A quantum dot of eleven unit cubes in three layers

Layer 1:
· · · · ·
· · · · ·
· A B · ·
· · · · ·

Layer 2:
· · · · ·
· · · · ·
· · C D E
F G H · ·

Layer 3:
· · · I ·
· · · J ·
· · · K ·
· · · · ·

Layers are stacked along z, with x to the right and y up the page. Bound the lowest eigenvalue λ of the continuum −∇² in the union of A to K, with ψ = 0 on its surface. How is the kinetic energy shared between the directions?

Bounds, including the ranges in percent, are rounded outwards (lower ones down, upper ones up). Gaps and those ranges come from the printed bounds.

Enlarging the dot lowers λ, so the enclosing 5×4×3 box gives λ ≥ π²(1/25 + 1/16 + 1/9) ≥ 2.108. The ball of the same volume 11, with a radius just under 1.3797, lies lower too (Faber–Krahn), so λ ≥ π²/1.3797² ≥ 5.184. Along a wall-to-wall chord of length ℓ, the kinetic energy is at least π²/ℓ² per unit probability. Summed over the axis-parallel chords through a point, 1/ℓ² is 1/9 + 1/4 + 1/4 = 11/18 in C; 1/9 + 1/4 + 1 = 49/36 in D, H and K; 1/4 + 1/4 + 1 = 3/2 in B; 1/9 + 1 + 1 = 19/9 in E, F, G, I and J; 1/4 + 1 + 1 = 9/4 in A. So λ ≥ 11π²/18 ≥ 6.031.

A plane section, which costs at least its own lowest level (certified separately), can replace two of the chords. Each cube then pays for its section and for the chord normal to it.

normal | sections and their lower bounds | a cheapest cube | λ ≥
x | DIJK 9.35; BCH 9.58; A, E, F, G 19.73 | D: 9.35 + π²/9 | 10.44
y | ABCDEK 7.53; FGH 10.96; I, J 19.73 | K: 7.53 + π²/9 | 8.62
z | CDEFGH 8.44; IJK 10.96; AB 12.33 | C: 8.44 + π²/4 | 10.90

The inscribed 3×1×1 box CDE gives λ ≤ 19π²/9 ≤ 20.84. A better trial state mixes the normalized ground states of four boxes, each extended by zero: u₁ on CDE (3×1×1, level 20.84), u₂ on BC (1×1×2, level 22.21), u₃ on CH (1×2×1, level 22.21) and u₄ on DK (1×1×2, level 22.21). Where they overlap, (∫uᵢuⱼ, ∫∇uᵢ·∇uⱼ) is (0.214, 2.89) for u₁u₂ and u₁u₃; (0.429, 5.78) for u₁u₄; (0.360, 5.34) for u₂u₃. These are rounded to the safe side, and ψ = 10u₁ + 5u₂ + 5u₃ + 6u₄ has ∫ψ² ≥ 298.28 and ∫|∇ψ|² ≤ 5532.66, so λ ≤ 18.55.

Hersch's method gives each shared face its own number p, and adds p∫ψ² over that face to the energy on one side and −p∫ψ² on the other, which changes nothing in total. Each cube then separates into intervals with these Robin coefficients at their ends (∞ at walls), and λ is at least the lowest cube's level. The table gives each interval's two coefficients and its ground state, with rounded constants and coordinates measured within the cube, and adds up the exact levels, each rounded down.

cube | x ends: ground state | y | z | level ≥
A | (∞, −2.5): sinh(2.46x) | (∞, ∞): sin(πy) | (∞, ∞): sin(πz) | −6.08 + 9.86 + 9.86 = 13.64
B | (2.5, ∞): sin(2.38(1−x)) | (∞, ∞): sin(πy) | (∞, −1.5): sinh(1.29z) | 5.66 + 9.86 − 1.66 = 13.86
C | (∞, 1.1): sin(2.06x) | (1.5, ∞): sin(2.17(1−y)) | (1.5, ∞): sin(2.17(1−z)) | 4.24 + 4.72 + 4.72 = 13.68
D | (−1.1, 2.5): sinh(0.968(1−x) + 0.41) | (∞, ∞): sin(πy) | (∞, 1.5): sin(2.17z) | −0.94 + 9.86 + 4.72 = 13.64
E | (−2.5, ∞): sinh(2.46(1−x)) | (∞, ∞): sin(πy) | (∞, ∞): sin(πz) | −6.08 + 9.86 + 9.86 = 13.64
F | (∞, −2.5): sinh(2.46x) | (∞, ∞): sin(πy) | (∞, ∞): sin(πz) | −6.08 + 9.86 + 9.86 = 13.64
G | (2.5, −2.4): sinh(2.40x + 1.9) | (∞, ∞): sin(πy) | (∞, ∞): sin(πz) | −5.76 + 9.86 + 9.86 = 13.96
H | (2.4, ∞): sin(2.36(1−x)) | (∞, −1.5): sinh(1.29y) | (∞, ∞): sin(πz) | 5.58 − 1.66 + 9.86 = 13.78
I | (∞, ∞): sin(πx) | (−2.5, ∞): sinh(2.46(1−y)) | (∞, ∞): sin(πz) | 9.86 − 6.08 + 9.86 = 13.64
J | (∞, ∞): sin(πx) | (−2.4, 2.5): sinh(2.40(1−y) + 1.9) | (∞, ∞): sin(πz) | 9.86 − 5.76 + 9.86 = 13.96
K | (∞, ∞): sin(πx) | (∞, 2.4): sin(2.36y) | (−1.5, ∞): sinh(1.29(1−z)) | 9.86 + 5.58 − 1.66 = 13.78

Hence λ ≥ 13.64, set by A, D, E, F and I, which beats the planes' 10.90. Subdividing tightens this. Each row below uses the optimal p on its grid for the lower bound, and Rayleigh–Ritz with piecewise triquadratic functions for the upper one. Graded parts grow as 1:3:5 from both ends.

parts per side | numbers p | functions | lower | upper | gap/upper | time
1 | 10 | 21 | 13.74 | 16.53 | 17% | 6 ms
2 equal | 172 | 387 | 14.66 | 16.22 | 9.6% | 20 ms
4 equal | 1744 | 4263 | 15.33 | 16.05 | 4.5% | 0.2 s
4 graded | 1744 | 4263 | 15.50 | 16.01 | 3.2% | 0.2 s
6 graded | 6300 | 15851 | 15.72 | 15.98 | 1.6% | 1.3 s

Let T be the ground state's kinetic energy along one axis. Multiplying that term by t is the same as dividing lengths along the axis by √t, and the new level is at most 15.98 + (t − 1)T.

axis | t | lower | upper | hence
x | 0.64 | 13.81 | 14.24 | T ≤ 6.03
x | 1.44 | 17.06 | 17.59 | T ≥ 2.45
y | 0.64 | 12.95 | 13.37 | T ≤ 8.42
y | 1.44 | 17.91 | 18.45 | T ≥ 4.38
z | 0.64 | 13.43 | 13.86 | T ≤ 7.09
z | 1.44 | 17.49 | 18.05 | T ≥ 3.43

With 15.72 ≤ λ ≤ 15.98, T is 15% to 39% of λ along x (the best trial state has 26.6%), 27% to 54% of λ along y (the best trial state has 40.6%) and 21% to 46% of λ along z (the best trial state has 32.8%).